24 free fermions in a floor plan of eleven rectangles

· A B C D E
· F G H · ·
I J K · · ·

The lettered columns are 3, 1, 2, 3, 3 and 1 wide, and the rows, from the top, 1, 2 and 1 high. Spinless fermions fill the lowest 24 levels λₙ of the continuum −∇² in their union, which has hard walls. Bound each level and the total energy. How sharp is Yang's inequality?

Bounds are rounded outwards (lower ones down, upper ones up). Gaps and percentages come from the printed bounds.

With area 28, the Li–Yau bound on the sum is 2π×24²/28 ≥ 129.2. Cutting the region into rectangles, and freeing each side that isn't entirely wall, lowers every level. A rectangle's levels are π² times the sum of (half-waves/length)² along x and y:

piece | size | hard on | levels/π²
ABFGJK | 3×4 | bottom, top | 0 + (1/4)² = 1/16; (1/3)² + (1/4)² = 25/144; 0 + (1/2)² = 1/4; (1/3)² + (1/2)² = 13/36; (2/3)² + (1/4)² = 73/144; 0 + (3/4)² = 9/16; (1/3)² + (3/4)² = 97/144; (2/3)² + (1/2)² = 25/36; 0 + 1 = 1; (2/3)² + (3/4)² = 145/144; 1 + (1/4)² = 17/16; (1/3)² + 1 = 10/9; too high: 1 + (1/2)² = 5/4
CH | 3×3 | bottom, top | 0 + (1/3)² = 1/9; (1/3)² + (1/3)² = 2/9; 0 + (2/3)² = 4/9; (1/3)² + (2/3)² = 5/9; (2/3)² + (1/3)² = 5/9; (2/3)² + (2/3)² = 8/9; 0 + 1 = 1; (1/3)² + 1 = 10/9; 1 + (1/3)² = 10/9; too high: (2/3)² + 1 = 13/9
DE | 4×1 | right, bottom, top | (1/8)² + 1 = 65/64; (3/8)² + 1 = 73/64; too high: (5/8)² + 1 = 89/64
I | 3×1 | left, bottom, top | (1/6)² + 1 = 37/36; too high: (1/2)² + 1 = 5/4

Hard partitions raise every level:

piece | size | levels/π²
ABCFGH | 6×3 | (1/6)² + (1/3)² = 5/36; (1/3)² + (1/3)² = 2/9; (1/2)² + (1/3)² = 13/36; (1/6)² + (2/3)² = 17/36; (1/3)² + (2/3)² = 5/9; (2/3)² + (1/3)² = 5/9; (1/2)² + (2/3)² = 25/36; (5/6)² + (1/3)² = 29/36; (2/3)² + (2/3)² = 8/9; (1/6)² + 1 = 37/36; (1/3)² + 1 = 10/9; 1 + (1/3)² = 10/9; (5/6)² + (2/3)² = 41/36; (1/2)² + 1 = 5/4; (2/3)² + 1 = 13/9; 1 + (2/3)² = 13/9; (7/6)² + (1/3)² = 53/36; too high: (5/6)² + 1 = 61/36
DE | 4×1 | (1/4)² + 1 = 17/16; (1/2)² + 1 = 5/4; (3/4)² + 1 = 25/16; too high: 1 + 1 = 2
IJK | 6×1 | (1/6)² + 1 = 37/36; (1/3)² + 1 = 10/9; (1/2)² + 1 = 5/4; (2/3)² + 1 = 13/9; too high: (5/6)² + 1 = 61/36

Crouzeix–Raviart levels μₙ on triangles of diameter at most h give 1/λₙ ≤ 1/μₙ + (0.1893h)² (Liu). This proves λ₂₆ ≥ 15.6, which lets the Lehmann–Goerisch method turn 25 piecewise polynomial Ritz functions into lower bounds. Level by level, there are four lower bounds and two upper ones:

n | ≥ cut | ≥ enclosing 13×4 box | ≥ Liu | ≥ Lehmann | ≤ Ritz | ≤ partitioned
1 | 0.61 | 0.67 | 1.16 | 1.16899 | 1.16900 | 1.38
2 | 1.09 | 0.85 | 1.94 | 1.95044 | 1.95045 | 2.20
3 | 1.71 | 1.14 | 3.14 | 3.15945 | 3.15946 | 3.57
4 | 2.19 | 1.55 | 3.52 | 3.54707 | 3.54708 | 4.67
5 | 2.46 | 2.07 | 4.76 | 4.79973 | 4.79974 | 5.49
6 | 3.56 | 2.52 | 5.10 | 5.14284 | 5.14286 | 5.49
7 | 4.38 | 2.70 | 5.92 | 5.97030 | 5.97032 | 6.86
8 | 5.00 | 2.71 | 6.50 | 6.55564 | 6.55566 | 7.96
9 | 5.48 | 2.99 | 7.07 | 7.15116 | 7.15121 | 8.78
10 | 5.48 | 3.40 | 7.89 | 7.95880 | 7.95882 | 10.15
11 | 5.55 | 3.47 | 8.80 | 8.91450 | 8.91457 | 10.15
12 | 6.64 | 3.92 | 9.75 | 9.87636 | 9.87646 | 10.49
13 | 6.85 | 4.35 | 10.03 | 10.14930 | 10.14937 | 10.97
14 | 8.77 | 4.56 | 10.37 | 10.48800 | 10.48807 | 10.97
15 | 9.86 | 5.32 | 10.45 | 10.56533 | 10.56539 | 10.97
16 | 9.86 | 5.34 | 10.82 | 10.94277 | 10.94283 | 11.25
17 | 9.93 | 5.61 | 10.96 | 11.09245 | 11.09255 | 12.34
18 | 10.02 | 5.78 | 11.32 | 11.47322 | 11.47337 | 12.34
19 | 10.14 | 6.07 | 11.70 | 11.84197 | 11.84210 | 12.34
20 | 10.48 | 6.20 | 12.43 | 12.58509 | 12.58534 | 14.26
21 | 10.96 | 6.45 | 13.00 | 13.17557 | 13.17588 | 14.26
22 | 10.96 | 6.48 | 13.70 | 13.87679 | 13.87762 | 14.26
23 | 10.96 | 7.01 | 14.16 | 14.37118 | 14.37200 | 14.54
24 | 11.25 | 7.19 | 14.28 | 14.47812 | 14.47931 | 15.43

Below, bracketing sums the cut and partitioned columns, and the finer Liu row and the last row sum theirs. The other rows are separate runs. Rows with a polynomial degree use Lehmann–Goerisch and Ritz, on meshes that are plain or graded towards the re-entrant corners. Liu's totals are compared with the last upper bound.

method | size | total ≥ | total ≤ | gap/upper | time
bracketing | 4 and 3 pieces | 164 | 232 | 29% | –
Liu, h = 0.56 | 704 edges | 180.6 | – | 15% | 0.1 s
Liu, h = 0.14 | 11744 edges | 208.7 | – | 1.2% | 2.9 s
degree 2 | 209 functions | no bound, as Ritz value 25 is 16.33 | 219.7 | – | 20 ms
degree 3 | 499 functions | 207.0 | 212.0 | 2.4% | 60 ms
degree 3, graded | 805 functions | 208.5 | 211.7 | 1.5% | 90 ms
degree 5, graded | 3191 functions | 211.2350 | 211.2395 | 0.0021% | 0.3 s

In the plane, Yang's second inequality limits each level to three times the mean of those before it. For n = 2 to 24, the Ritz values make that at most 3.51, 4.68, 6.28, 7.37, 8.78, 9.89, 11.1, 12.2, 13.2, 14.3, 15.4, 16.6, 17.7, 18.7, 19.5, 20.4, 21.1, 21.9, 22.6, 23.4, 24.1, 24.9, 25.7. It comes closest at n = 3, where Lehmann's bound is 68% of the limit.